Slowest relaxation of exchange of single quanta between equally spaced levels

N particles react by
A + C ⇌ 2B, k = 1 forward, 1 back
A + D ⇌ B + C, k = 2 forward, 4 back
A + E ⇌ B + D, k = 4 forward, 6 back
B + D ⇌ 2C, k = 1 forward, 2 back
B + E ⇌ C + D, k = 2 forward, 3 back
C + E ⇌ 2D, k = 8 forward, 6 back
at rates k·nn′/N, or k·n(n − 1)/N for like reactants. Bound the master equation's least nonzero decay rate Δ, over all compositions, as N → ∞.

All bounds are rounded outwards (lower ones down, upper ones up). The percentage width comes from the printed bounds.

Write dp/dt = −Hp/N. Detailed balance holds at A:B:C:D:E = 1:1:1:2:3, so H is similar to a sum of positive terms hᵢⱼ, one for each pair of particles. It conserves n(B) + 2n(C) + 3n(D) + 4n(E). Two particles: H = [[1,−2], [−1,2]] on AC,BB; H = [[2,−4], [−2,4]] on AD,BC; H = [[4,−6,0], [−4,7,−4], [0,−1,4]] on AE,BD,CC; H = [[2,−3], [−2,3]] on BE,CD; H = [[8,−12], [−8,12]] on CE,DD; and H = 0 on any other pair. So a pair term has norm 20.

Upper bounds. The fractions obey a′ = −ac − 2ad − 4ae + b² + 4bc + 6bd, b′ = 2ac + 2ad + 4ae − 2b² − 4bc − 7bd − 2be + 2c² + 3cd, c′ = −ac + 2ad + b² − 4bc + 2bd + 2be − 4c² − 3cd − 8ce + 6d², d′ = −2ad + 4ae + 4bc − 7bd + 2be + 2c² − 3cd + 16ce − 12d², e′ = −4ae + 6bd − 2be + 3cd − 8ce + 6d². Near an equilibrium, linear observables are eigenfunctions up to an error of order 1/√N, so each nonzero eigenvalue x of the linearized dynamics is at least Δ. Among the species present, its matrix is minus the Jacobian. For absent species it is instead minus the rate matrix of one such particle in that background, which counts as lost when a reaction leaves two of them. A search for equilibria with low x gave these examples. By composition A:B:C:D:E,
1:0:0:0:0 has [[0,0,0,0,0], [0,0,0,0,0], [0,0,1,0,0], [0,0,0,2,0], [0,0,0,0,4]], x²(x − 1)(x − 2)(x − 4) = 0, so Δ ≤ 1.
0:0:0:0:1 has [[4,0,0,0,0], [0,2,0,0,0], [0,0,8,0,0], [0,0,0,0,0], [0,0,0,0,0]], x²(x − 2)(x − 4)(x − 8) = 0, so Δ ≤ 2.
432:72:12:4:1 has [[24,−216,144,432,1728], [−36,366,−636,−396,−1584], [4,−106,836,−1020,−48], [4,−22,−340,1500,−2064], [4,−22,−4,−516,1968]]/521, so Δ ≤ 1.224.
1:1:1:2:3 has [[17,−18,−3,−4,4], [−18,28,−8,2,−2], [−3,−8,43,−25,6], [−8,4,−50,60,−22], [12,−6,18,−33,14]]/8, x²(256x³ − 5184x² + 28728x − 45847) = 0, so Δ ≤ 2.879.
1:2:4:16:48 has [[228,−116,−7,−10,4], [−232,232,−58,0,0], [−28,−116,473,−186,28], [−160,0,−744,412,−72], [192,0,336,−216,40]]/71, x²(357911x³ − 6981785x² + 36147804x − 47499680) = 0, so Δ ≤ 2.022.

Lower bounds. H² sums products of pair terms that coincide (≥ 0), share one particle (T) or are disjoint (R ≥ 0). If T + tR ≥ κH for n particles and some fixed t, averaging over the n-subsets of N particles gives T + tR(n − 3)/(N − 3) ≥ κH(N − 2)/(n − 2). For large N the left side is at most H², so Δ ≥ κ/(n − 2). For n = 3, κ is the least generalized eigenvalue away from the zero mode. On the classes of connected states on which H acts:
AAC,ABB: H = [[2,−2], [−2,2]], T = [[2,−2], [−2,2]], κ = 1
AAD,ABC,BBB: H = [[4,−4,0], [−4,5,−6], [0,−1,6]], T = [[8,−12,24], [−12,20,−48], [4,−8,24]], κ² − 6κ + 4 = 0, κ = 3 − √5
AAE,ABD,ACC,BBC: H = [[8,−6,0,0], [−8,9,−4,−8], [0,−1,6,−2], [0,−2,−2,10]], T = [[32,−36,0,48], [−48,60,0,−96], [0,0,18,−18], [16,−24,−18,66]], 7κ³ − 91κ² + 288κ − 216 = 0, κ = 1.100
ABE,ACD,BBD,BCC: H = [[6,−3,−12,0], [−2,6,−2,−8], [−4,−1,16,−4], [0,−2,−2,12]], T = [[40,−9,−126,48], [−6,30,2,−88], [−42,1,154,−60], [8,−22,−30,100]], 33κ³ − 655κ² + 3691κ − 4789 = 0, κ = 1.846
ACE,ADD,BBE,BCD,CCC: H = [[13,−12,−2,−6,0], [−8,16,0,−4,0], [−1,0,6,−3,0], [−4,−4,−4,14,−12], [0,0,0,−1,12]], T = [[88,−84,−8,−42,0], [−56,104,32,−48,48], [−4,24,24,−39,36], [−28,−48,−52,144,−180], [0,4,4,−15,96]], 20κ⁴ − 519κ³ + 4560κ² − 15269κ + 13404 = 0, κ = 1.331
ADE,BCE,BDD,CCD: H = [[6,−4,−12,0], [−2,14,−12,−6], [−4,−8,26,−4], [0,−2,−2,10]], T = [[40,40,−204,48], [20,118,−204,−66], [−68,−136,434,−52], [8,−22,−26,70]], 43κ³ − 1120κ² + 7181κ − 8048 = 0, κ = 1.417
AEE,BDE,CCE,CDD: H = [[8,−6,0,0], [−8,9,−4,−6], [0,−1,20,−12], [0,−2,−16,18]], T = [[32,−36,0,36], [−48,58,24,−84], [0,6,256,−210], [16,−28,−280,258]], 7κ³ − 155κ² + 750κ − 440 = 0, κ = 0.6790
BEE,CDE,DDD: H = [[4,−3,0], [−4,11,−36], [0,−8,36]], T = [[8,−30,108], [−40,246,−972], [32,−216,864]], κ² − 26κ + 24 = 0, κ = 13 − √145
CEE,DDE: H = [[16,−12], [−16,12]], T = [[128,−96], [−128,96]], κ = 8
So Δ ≥ 0.679.
For n = 4, t = 1, κ is the least generalized eigenvalue away from the zero mode. On the worst classes of connected states on which H acts:
AAAC,AABB: H = [[3,−2], [−3,2]], T + R = [[6,−4], [−6,4]], κ = 2
AAAD,AABC,ABBB: H = [[6,−4,0], [−6,6,−6], [0,−2,6]], T + R = [[24,−24,24], [−36,42,−54], [12,−18,30]], κ² − 9κ + 12 = 0, κ = (9 − √33)/2
AAAE,AABD,AACC,ABBC,BBBB: H = [[12,−6,0,0,0], [−12,11,−4,−8,0], [0,−1,8,−2,0], [0,−4,−4,11,−12], [0,0,0,−1,12]], T + R = [[96,−72,0,48,0], [−144,128,0,−120,96], [0,0,44,−24,24], [48,−60,−48,116,−240], [0,4,4,−20,120]], 9κ⁴ − 281κ³ + 2932κ² − 11744κ + 14464 = 0, κ = 2.215
AEEE,BDEE,CCEE,CDDE,DDDD: H = [[12,−6,0,0,0], [−12,11,−4,−6,0], [0,−1,36,−12,0], [0,−4,−32,26,−72], [0,0,0,−8,72]], T + R = [[96,−72,0,36,0], [−144,124,48,−144,432], [0,12,1024,−498,864], [48,−96,−1328,1230,−5616], [0,32,256,−624,4320]], 11κ⁴ − 1137κ³ + 31688κ² − 258992κ + 369792 = 0, κ = 1.798
So Δ ≥ 0.813.

Lower bounds on Δ as n grows. Knabe's version uses only the n-particle gap ε and the pair term's norm, and the other columns are κ/(n − 2):
n | largest matrix | gap ε of H ≥ | Knabe (ε − 20)/(n − 2) | t = 0 | t = 1 | t = 100 | seconds
3 | 5 | 4 | none | 0.679 | 0.679 | 0.679 | 0.07
4 | 8 | 5 | none | 0.788 | 0.813 | 0.813 | 0.1
5 | 12 | 6 | none | 0.845 | 0.845 | 0.845 | 0.1
7 | 24 | 8 | none | 0.883 | 0.883 | 0.883 | 0.2
10 | 55 | 11 | none | 0.906 | 0.914 | 0.914 | 0.6
15 | 150 | 15.79 | none | 0.918 | 0.940 | 0.940 | 2

So 0.940 ≤ Δ ≤ 1, a width of 6.0% of the upper bound. A worst state (uncertified) at n = 15, t = 100 has mean composition 87:9:2:2:≈0%, against 100:0:0:0:0% for the best equilibrium above.